First hole band in a continuum model of twisted bilayer MoS₂ at 2.5°, with a 5 meV bias

Take a moiré period of 7.2 nm and a mass of 0.55 mₑ, rounded so that a wave p = (h, j), in reciprocal vectors 60° apart, costs 70|p|² = 70(h² + hj + j²) meV. Summing over g = (1, 0), (−1, 1), (0, −1), and with illustrative couplings, one valley's holes see −42 Σ cos(g·r + 50°) + 2.5 in layer 1 and −42 Σ cos(g·r − 50°) − 2.5 in layer 2. Tunnelling out of layer 2 multiplies by −6 Σ exp(iq·r), over q = (−1/3, −1/3), (2/3, −1/3), (−1/3, 2/3). Bloch vector k has p = k + G + K in layer 1 and k + G − K in layer 2, with K = (1/3, 1/3). G is any reciprocal vector. With bands E₁(k) ≤ E₂(k) ≤ …, bound the first one's width W and the gap Δ = min E₂ − max E₁, and test whether the band is topological.

Bounds not marked as approximate are rounded outwards (lower ones down, upper ones up), scaled squared distances up and margins down. Percentages and bounds on W and Δ come from the printed numbers.

The potential is at least −83.5 and the tunnelling at most 18 in norm, so H ≥ 70|p|² − 101.5. Using that on the waves beyond a cutoff, in the Schur complement, gives a lower matrix to set against Ritz's. At Γ and ±K, combine each wave with its turns by 120°, which takes (1, 0) to (−1, 1), and by 240°, weighted by 1, ωᵐ and ω²ᵐ, with ω = exp(2πi/3). H conserves this rotation index m, and the waves with |p|² ≤ 1/3 give these small matrices:

k | m | layer: diagonal entry | size of coupling | lowest level ≤ | with more waves
Γ | 0 | 1: 70/3 + 2.5 − 42 cos 50° ≈ −1.164; 2: 70/3 − 2.5 − 42 cos 50° ≈ −6.164 | 12 | −15.92 | [−30.18, −30.17]
Γ | 1 | 1: 70/3 + 2.5 − 42 cos 170° ≈ 67.20; 2: 70/3 − 2.5 − 42 cos 170° ≈ 62.20 | 6 | 58.20 | [22.19, 22.20]
Γ | 2 | 1: 70/3 + 2.5 − 42 cos 290° ≈ 11.47; 2: 70/3 − 2.5 − 42 cos 290° ≈ 6.47 | 6 | 2.47 | [−2.94, −2.93]
K | 0 | 1: 70/3 + 2.5 − 42 cos 50° ≈ −1.16; 2: −2.5 | 6√3 | −12.24 | [−34.31, −34.30]
K | 1 | 1: 70/3 + 2.5 − 42 cos 290° ≈ 11.47 | – | 11.47 | [3.85, 3.86]
K | 2 | 1: 70/3 + 2.5 − 42 cos 170° ≈ 67.20 | – | 67.20 | [27.69, 27.70]
−K | 0 | 1: 2.5; 2: 70/3 − 2.5 − 42 cos 50° ≈ −6.164 | 6√3 | −13.09 | [−32.99, −32.98]
−K | 1 | 2: 70/3 − 2.5 − 42 cos 290° ≈ 6.47 | – | 6.47 | [−0.95, −0.94]
−K | 2 | 2: 70/3 − 2.5 − 42 cos 170° ≈ 62.20 | – | 62.20 | [25.38, 25.39]

In the whole zone |k| ≤ 1/√3, and one lower matrix serves for all levels below −1 if the omitted waves lie higher:

waves | omitted waves at least | upper − lower for E₁ and E₂ at the corners
24 | 70(√(13/3) − 1/√3)² − 101.5 ≈ 57 | up to about 5.1
42 | 70(√(19/3) − 1/√3)² − 101.5 ≈ 162 | up to about 0.22
72 | 70(√(31/3) − 1/√3)² − 101.5 ≈ 385 | up to about 0.0035

The rotations and a mirror with complex conjugation leave 1/6 of the zone, a triangle with corners Γ = (0, 0), K′ = (2/3, −1/3) and K = (1/3, 1/3) (K′ is equivalent to −K). Cut it into cells, and let μ ≤ E₁ be the lower matrix's least eigenvalue. For any point c, μ − 70|k − c|² is concave in k, so its least value at the corners bounds the whole cell. With rounded entries, four triangles give E₁ ≥ −37.63:

corners | μ there | c | 70 × squared distance to c | least difference
Γ, (1/3, −1/6), (1/6, 1/6) | −30.18, −31.94, −32.47 | (0.22, 0.02) | 3.73, 1.86, 1.16 | −33.91
(1/6, 1/6), (1/3, −1/6), K | −32.47, −31.94, −34.31 | (0.33, 0.12) | 1.49, 5.69, 3.24 | −37.63
(1/3, −1/6), (1/2, 0), K | −31.94, −33.21, −34.31 | (0.33, 0.12) | 5.69, 1.61, 3.24 | −37.63
(1/3, −1/6), K′, (1/2, 0) | −31.94, −32.99, −33.21 | (0.53, −0.16) | 2.81, 1.76, 1.52 | −34.75

From above, freeze each cell's lowest state at its centre. Its energy is convex in k, so the corners prove E₁ ≤ −26.51:

corners | frozen state's energy there
Γ, (1/3, −1/6), (1/6, 1/6) | −27.60, −29.64, −30.01
(1/6, 1/6), (1/3, −1/6), K | −31.89, −26.51, −30.74
(1/3, −1/6), (1/2, 0), K | −27.06, −32.72, −30.21
(1/3, −1/6), K′, (1/2, 0) | −30.34, −31.15, −31.06

E₂ is bounded from below like E₁, after adding to the lower matrix a large multiple of the projector on the centre's lowest state, which has rank one. Conversely, E₁ ≤ −34.3076 at K, E₁ ≥ −30.1708 at Γ and E₂ ≤ −9.0833 at about (0.516, −0.035), found by the bisection below, so Δ ≤ 21.0875 and W ≥ 4.1368. The slack is the distance to that, as a share of it. Now bisect the worst cell repeatedly, each half keeping its parent's bound if that is better. Here the corner values and distances aren't rounded.

triangles, at most | min E₁ ≥ | max E₁ ≤ | min E₂ ≥ | W ≤ | slack | time
4 | −37.58 | −26.51 | −10.95 | 11.07 | 168% | 0.2 s
16 | −34.36 | −29.98 | −9.19 | 4.38 | 5.9% | 0.8 s
64 | −34.3087 | −30.1704 | −9.0856 | 4.1383 | 0.036% | 3.1 s

So 4.1368 ≤ W ≤ 4.1383 and 21.0848 ≤ Δ ≤ 21.0875 meV. The band is isolated, with Δ/W ≥ 5.0, and has m = 0, 0 and 0 at Γ, K and −K. Up to sign, their sum is the Chern number modulo 3, so that is a multiple of 3, perhaps zero.

As the phase varies from its 50°, these are the lowest state's m and the least margin by which it lies below the next:

phase | Γ | K | −K
10° | 0, by 31 | 0, by 31 | 0, by 30
40° | 0, by 30 | 0, by 29 | 0, by 28
70° | 2, by 7.1 | 0, by 15 | 0, by 6.0
100° | 2, by 6.0 | 0, by 7.4 | 1, by 2.4
130° | 2, by 6.0 | 0, by 6.9 | 1, by 2.9
160° | 2, by 7.0 | 0, by 9.8 | 1, by 0.046

So bands 1 and 2 touch at Γ between 40 and 70°, and at −K between 70 and 100°.